Is there a gap in a four-state chain with the moves 03 ↔ 22 and 13 ↔ 32?

Each site of an infinite chain has the states |0⟩, |1⟩, |2⟩, |3⟩, and H = Σhᵢ, where hᵢ acts on 2 consecutive sites as P₁ + P₂ + P₃, with orthogonal projectors on
P₁: |03⟩ − |22⟩
P₂: 2|13⟩ − |32⟩
P₃: the span of |02⟩, |31⟩
Bound Δ, the infimum of the positive spectrum over all finite defects and domain walls between zero-energy states.

All bounds are rounded outwards (lower ones down, upper ones up). The percentage width comes from the printed bounds.

The moves conserve the count N(1) + N(2) + 2N(3). Up to period 3, the repeating patterns on which no term acts are 0, 1, 3, 01, 12, 001, 011, 012 and 112.

Upper bounds. H maps a finite defect in such patterns only to other shapes and positions of it, and any positive level among these is at least Δ. A search of thousands of defects for low levels gave these examples:
- …333 0 333…, …333 22 333…, …333 132 333… and …333 11 333… form a closed class, which stays in place. On it 10H = [[5,−5,0,0], [−5,7,−4,0], [0,−4,20,−4], [0,0,−4,18]]. Here the lowest level is at most 0.05365, a root of 50x³ − 200x² + 197x − 10.
- …111 2131 333…, …111 2321 333…, …111 21332 333… and …111 23232 333… form a closed class, which stays in place. On it 5H = [[13,−2,−2,0], [−2,5,0,−2], [−2,0,5,−2], [0,−2,−2,2]]. Here the lowest level is at most 0.02422, a root of 25x³ − 100x² + 85x − 2.
- …111 21311 333… belongs to a closed class of 8 shapes, which stays in place. Here the lowest level is at most 0.01486.

On 3 sites, h₁+h₂ splits the strings on which it acts into connected classes:
002 (and 11 more with this spectrum): 1
003 022 (and 1 more with this spectrum): [[1,−1], [−1,3]]/2, characteristic polynomial 2x² − 4x + 1, eigenvalues (2 − √2)/2, (2 + √2)/2
013 032 203 222: [[8,−4,0,0], [−4,7,0,−5], [0,0,5,−5], [0,−5,−5,10]]/10, characteristic polynomial x(x − 1)(20x² − 40x + 13), eigenvalues 0, (10 − √35)/10, 1, (10 + √35)/10
030 220 (and 5 more with this spectrum): [[1,−1], [−1,1]]/2, eigenvalues 0, 1
113 132 303 322: [[8,−4,0,0], [−4,10,0,−4], [0,0,5,−5], [0,−4,−5,7]]/10, characteristic polynomial x(x − 1)(50x² − 100x + 37), eigenvalues 0, (10 − √26)/10, 1, (10 + √26)/10
131 321 (and 1 more with this spectrum): [[9,−2], [−2,1]]/5, characteristic polynomial 5x² − 10x + 1, eigenvalues (5 − 2√5)/5, (5 + 2√5)/5

Lower bounds. Let εₘ be the least nonzero level of m consecutive terms with open ends. Terms more than 1 apart commute, so their products are ≥ 0, and ‖h‖ ≤ 1. Squaring the block and adding its translates, as Knabe did, then gives Δ ≥ (mεₘ − 1)/(m − 1), which no length below makes positive. More flexibly, a semidefinite program makes Σᵢⱼhᵢhⱼ/(m − |i − j|) − γΣhᵢ/m + Y⊗1 − 1⊗Y ≥ 0 on the block, where Y acts on the excited states of m − 1 terms, within each class of strings that they connect. Over all translates Y cancels and only distant products are missing, so H² ≥ γH and Δ ≥ γ.
m | largest matrix | εₘ ≥ | in the class of | unknowns in Y | γ | seconds
2 | 4 | 0.1055 | 131 | 4 | fails (≈ −0.79) | 0.02
3 | 8 | 0.0242 | 1313 | 42 | fails (≈ −0.17) | 0.06
4 | 16 | 0.0148 | 13113 | 295 | fails (≈ −0.010) | 0.2
5 | 32 | 0.0148 | 131130 | 1785 | 0.0137 | 7

What mattered at m = 5. Each version of that inequality is limited by a worst block state (uncertified), whose products at distance 0, 1, … add up to about the best γ, in units of its energy. With Y = 0 it has 12, 28, 34, 23, 3% of its energy on successive terms (averaged over degenerate states), whereas Y forces equal shares.
version | % of its energy in the leading parts of h | products by distance | γ
Y = 0 | P₂: 54, P₃: 40, P₁: 6 | 1.000, −1.221, 0.054, ≈0, ≈0 | none
no products beyond distance 1 | P₃: 51, P₂: 49 | 1.000, −1.320 | none
full | P₃: 55, P₂: 43, P₁: 2 | 1.0000, −1.1690, 0.1786, 0.0041, ≈0 | 0.0137

So 0.0137 ≤ Δ ≤ 0.01486, a width of 7.8% of the upper bound.